Quantum bond vibrations in an acyclic C₁₃H₁₅ skeleton

In a Su–Schrieffer–Heeger model without Coulomb terms, 13 π electrons in all, each of spin ½, move on 13 carbon atoms, bonded along 1–2–3–4–5–6–7–8–9, 2–13, 3–12, 4–11, 7–10. The one-electron matrix h has −t on each of the 12 bonds, and each t is the coordinate of its own untruncated oscillator, with the potential (t − 1)²/κ and the quantum ω. In units of an unstrained bond's hopping, κ = 0.4 and ω = 0.1. Enclose the ground energy E, counted from the free oscillators' zero-point energy.

Bounds are rounded outwards (lower ones down, upper ones up), and both terms of a bond's energy are rounded so as to lower it. The tables' gaps come from the printed numbers.

At t = 1, det(x + h) = x(x¹² − 12x¹⁰ + 51x⁸ − 93x⁶ + 72x⁴ − 22x² + 2). The occupied Hückel levels are −2.193, −1.916, −1.457, −0.907, −0.646, −0.394, 0, the last singly, which before rounding give −15.027. A Lewis structure that doubles 2–13, 3–12, 4–11, 5–6, 7–10, 8–9, at t = 1.4, gives E ≤ −6·2.4 = −14.4.

At any geometry the electrons' energy is at least −tr|X|, with X = h − μ, and tr|X| ≤ tr(A + XA⁻¹X)/2 for every matrix A > 0. That is quadratic in the t's, so H lies above a set of softened harmonic oscillators. For μ = 0 and a diagonal A, each atom adds −A/2. A bond gains −ct², with c the mean of 1/A on its two atoms, and its ground energy is −c/(1 − κc) + (ω/2)(√(1 − κc) − 1).
A = 1.8, as in McClelland's bound, gives E ≥ −13·0.9 − 12(0.7143 + 0.006) = −20.3436. Better, take A = 1.3 on the six atoms with one bond, 1.8 on the three atoms with two bonds and 2.2 on the four atoms with three bonds:
one bond of type 1–2: c = 155/234, 1 − κc = 86/117, energy −0.9012 − 0.0072
five bonds of type 1–3: c = 175/286, 1 − κc = 108/143, energy −0.8102 − 0.0066
one bond of type 2–2: c = 5/9, 1 − κc = 7/9, energy −0.7143 − 0.006
three bonds of type 2–3: c = 50/99, 1 − κc = 79/99, energy −0.633 − 0.0054
two bonds of type 3–3: c = 5/11, 1 − κc = 9/11, energy −0.5556 − 0.0048
So E ≥ −(6·1.3 + 3·1.8 + 4·2.2)/2 − 1·0.9084 − 5·0.8168 − 1·0.7203 − 3·0.6384 − 2·0.5604 = −19.7487.

From above, relaxing the bonds to t = 1 + κp, with p the bond order, moves the levels to −2.67, −2.36, −1.84, −1.24, −0.92, −0.60, 0, at an elastic cost of 2.141. From the unrounded levels, that determinant gives E ≤ −17.136, and mixing in states with one phonon and one electron–hole pair gives E ≤ −17.158 (20 ms). The tables give upper minus lower bound relative to the upper bound's gain over Hückel, here 2.131. The choice A = |X|, with μ at the Fermi level, makes the inequality exact at one geometry, but here μ lies on the half-filled level, so |X| is singular. The first two rows are worked above, and the last bound is a separate certificate with a full matrix A.
A | E ≥ | gap
a number | −20.3436 | 149%
by number of bonds | −19.7487 | 122%
optimized (10 ms) | −17.384 | 11%

The optimized A leaves frequencies of 0.19, 0.75, 0.76, 0.80, 0.80, 0.82, 0.85, 0.86, 0.87, 0.89, 0.90, 0.91 times ω. Against the determinant it loses 0.248, 47% of that in the potential's minimum and 53% in zero-point energy, while the phonon admixture gains 0.022. Uncertified:
bonds | relaxed t | mean t in the lower bound
1–2, 2–13 | 1.27 | 1.27
2–3 | 1.13 | 1.13
3–4, 7–8 | 1.14 | 1.14
3–12 | 1.35 | 1.35
4–5, 6–7 | 1.16 | 1.16
4–11, 5–6 | 1.34 | 1.34
7–10 | 1.34 | 1.33
8–9 | 1.37 | 1.37

one change | range of relaxed t | E ≥, optimized A | E ≤ | gap
ω = 0.03 | as above | −17.291 | −17.143 | 7.0%
ω = 0.3 | as above | −17.631 | −17.197 | 20%
ω = 0.5 | as above | −17.859 | −17.231 | 28%
ω = 1 | as above | −18.385 | −17.298 | 48%
κ = 0.1 | 1.03 to 1.09 | −15.635 | −15.555 | 15%
κ = 0.2 | 1.07 to 1.18 | −16.218 | −16.086 | 12%
κ = 0.3 | 1.10 to 1.28 | −16.800 | −16.620 | 11%
κ = 1.2 | 1.31 to 2.15 | −22.144 | −21.561 | 8.9%
κ = 1.5 | 1.36 to 2.44 | −23.965 | −23.249 | 8.7%